Grand potential of free fermions on the trilayer square lattice at T = 1/2

The infinite trilayer square lattice has sites A, B and C in each cell (r₁,r₂). The bonds are A–A(1,0), A–A(0,1), A–B, B–B(1,0), B–B(0,1), B–C, C–C(1,0), C–C(0,1) and their translates, where a bare letter means cell 0. Spinless fermions hop with the one-particle matrix h, whose elements are −1 on every bond, at zero chemical potential. With Boltzmann's constant 1, bound W = −T ln 2 − Ω, where Ω is the grand potential per site.

Bounds are rounded outwards (lower ones down, upper ones up), and the gaps between them come from the printed numbers.

Over h's eigenvalues ε, Ω = ⟨ε⟩/2 − T⟨ln 2cosh(ε/2T)⟩. So W is the mean of g(x) = (1/2) ln cosh(√x) over the spectrum of x = h². As a sum of T ln(1 + x/ν²) over Matsubara frequencies ν, g has derivatives of alternating sign. The absolute entries of h map the site weights (2, 3, 2) to (11, 16, 11), at most 11/2 times as much, so x ≤ 121/4.

Summing the squares in a row of hᵏ gives the diagonal of h²ᵏ.
At A and C, h²: 5×1² = 5; h⁴: 5² + 8×2² + 5×1² = 62; h⁶: 14² + 4×12² + 4×6² + 16×3² + 4×1² = 1064; h⁸: 62² + 4×44² + 4×36² + 26² + 4×22² + 12×12² + 8×6² + 12×4² + 4×1² = 21596.
At B, h²: 6×1² = 6; h⁴: 6² + 12×2² + 4×1² = 88; h⁶: 4×15² + 2×14² + 8×6² + 16×3² + 4×1² = 1728; h⁸: 88² + 4×48² + 8×44² + 4×28² + 16×12² + 4×6² + 16×4² + 4×1² = 38292.

For k = 0, 1, …, the moments mₖ = ⟨xᵏ⟩ begin 1, 16/3, 212/3, 3856/3, 81484/3, 1871296/3, 45231248/3, 376959040. The means of (121/4 − x)xᵏ begin 299/12, 272/3, 2557/3, 11720, 197865, 11375456/3.

A Gauss, Radau or Lobatto rule replaces the spectrum by a few weighted nodes with the same moments up to order K, fixing none, one or both ends of x's range as nodes. The others are the roots of a polynomial that is orthogonal under the weight which vanishes at those ends. The rule integrates a Hermite interpolant of g, whose remainder has one sign, so rules with a node at 0 give lower bounds and the others upper bounds.
K = 1: Lobatto gives (299/363) g(0) + (64/363) g(121/4), so W ≥ 0.423.
   Gauss gives g(16/3), so W ≤ 0.814.
K = 2: Radau gives (95/159) g(0) + (64/159) g(53/4), so W ≥ 0.593.
   Radau gives 0.9363 g(1088/299) + 0.06368 g(121/4) ≈ 0.579 + 0.153, so W ≤ 0.732.
K = 3: Lobatto gives 0.50486 g(0) + 0.46259 g(2557/272) + 0.032551 g(121/4) ≈ 0 + 0.549 + 0.078, so W ≥ 0.627.
   Gauss, from the roots of 95x² − 2044x + 4188, gives 0.82043 g(2.2934) + 0.17957 g(19.222) ≈ 0.3563 + 0.3314, so W ≤ 0.688.
K = 4: Radau, from the roots of 1047x² − 30392x + 150367, gives 0.4141 g(0) + 0.4866 g(6.326) + 0.09933 g(22.70) ≈ 0 + 0.445 + 0.202, so W ≥ 0.647.
   Radau, from the roots of 468607x² − 7730824x + 12101084, gives 0.74731 g(1.7512) + 0.2334 g(14.75) + 0.01925 g(121/4) ≈ 0.2611 + 0.3674 + 0.0463, so W ≤ 0.675.
K = 5: Lobatto, from the roots of x² − 23.652x + 93.082, gives 0.3648 g(0) + 0.4874 g(4.987) + 0.1353 g(18.67) + 0.01247 g(121/4) ≈ 0 + 0.378 + 0.245 + 0.030, so W ≥ 0.653.
   Gauss, from the roots of 186793x³ − 6842188x² + 57379441x − 62600336, gives 0.6598 g(1.279) + 0.2773 g(10.57) + 0.06286 g(24.78) ≈ 0.177 + 0.355 + 0.135, so W ≤ 0.667.

Gaps are relative to the last row's midpoint, W ≈ 0.661, and some odd K are skipped.
K | W ≥ | W ≤ | gap/W
6 | 0.6575 | 0.6641 | 1.0%
7 | 0.6589 | 0.6622 | 0.50%
8 | 0.6597 | 0.6615 | 0.27%
10 | 0.66036 | 0.66081 | 0.068%
12 | 0.66050 | 0.66063 | 0.020%
14 | 0.660549 | 0.660583 | 0.0051%
16 | 0.6605601 | 0.6605695 | 0.0014%
18 | 0.6605633 | 0.6605661 | 0.00042%
20 | 0.66056428 | 0.66056506 | 0.00012%
These rules and 20 exact moments took 0.2 s. The high-temperature series begins 4/3 − 53/18 + 1928/135 − 346307/3780 ≈ −78.95, with growing terms. At K = 8, knowing only x ≤ 121/2 gives W ≤ 0.6619, and having no ceiling W ≤ 0.6622, which multiply the gap by 1.2 and 1.4.

Now reverse the hopping's sign on the C–C(0,1) bonds.
At A, h²: 5×1² = 5; h⁴: 5² + 8×2² + 5×1² = 62; h⁶: 14² + 4×12² + 4×6² + 14×3² + 6×1² = 1048.
At B, h²: 6×1² = 6; h⁴: 6² + 10×2² + 4×1² = 80; h⁶: 2×15² + 14² + 2×13² + 10² + 4×6² + 14×3² + 6×1² = 1360.
At C, h²: 5×1² = 5; h⁴: 5² + 6×2² + 5×1² = 54; h⁶: 2×12² + 3×10² + 12×3² + 8×1² = 704.
The moments become 1, 16/3, 196/3, 3112/3, 56492/3, 371552, …, first differing at m₂. With the same K for both models, it takes K = 7 to prove that this lowers Ω, by W ≥ 0.6641 against the old bound, W ≤ 0.6622.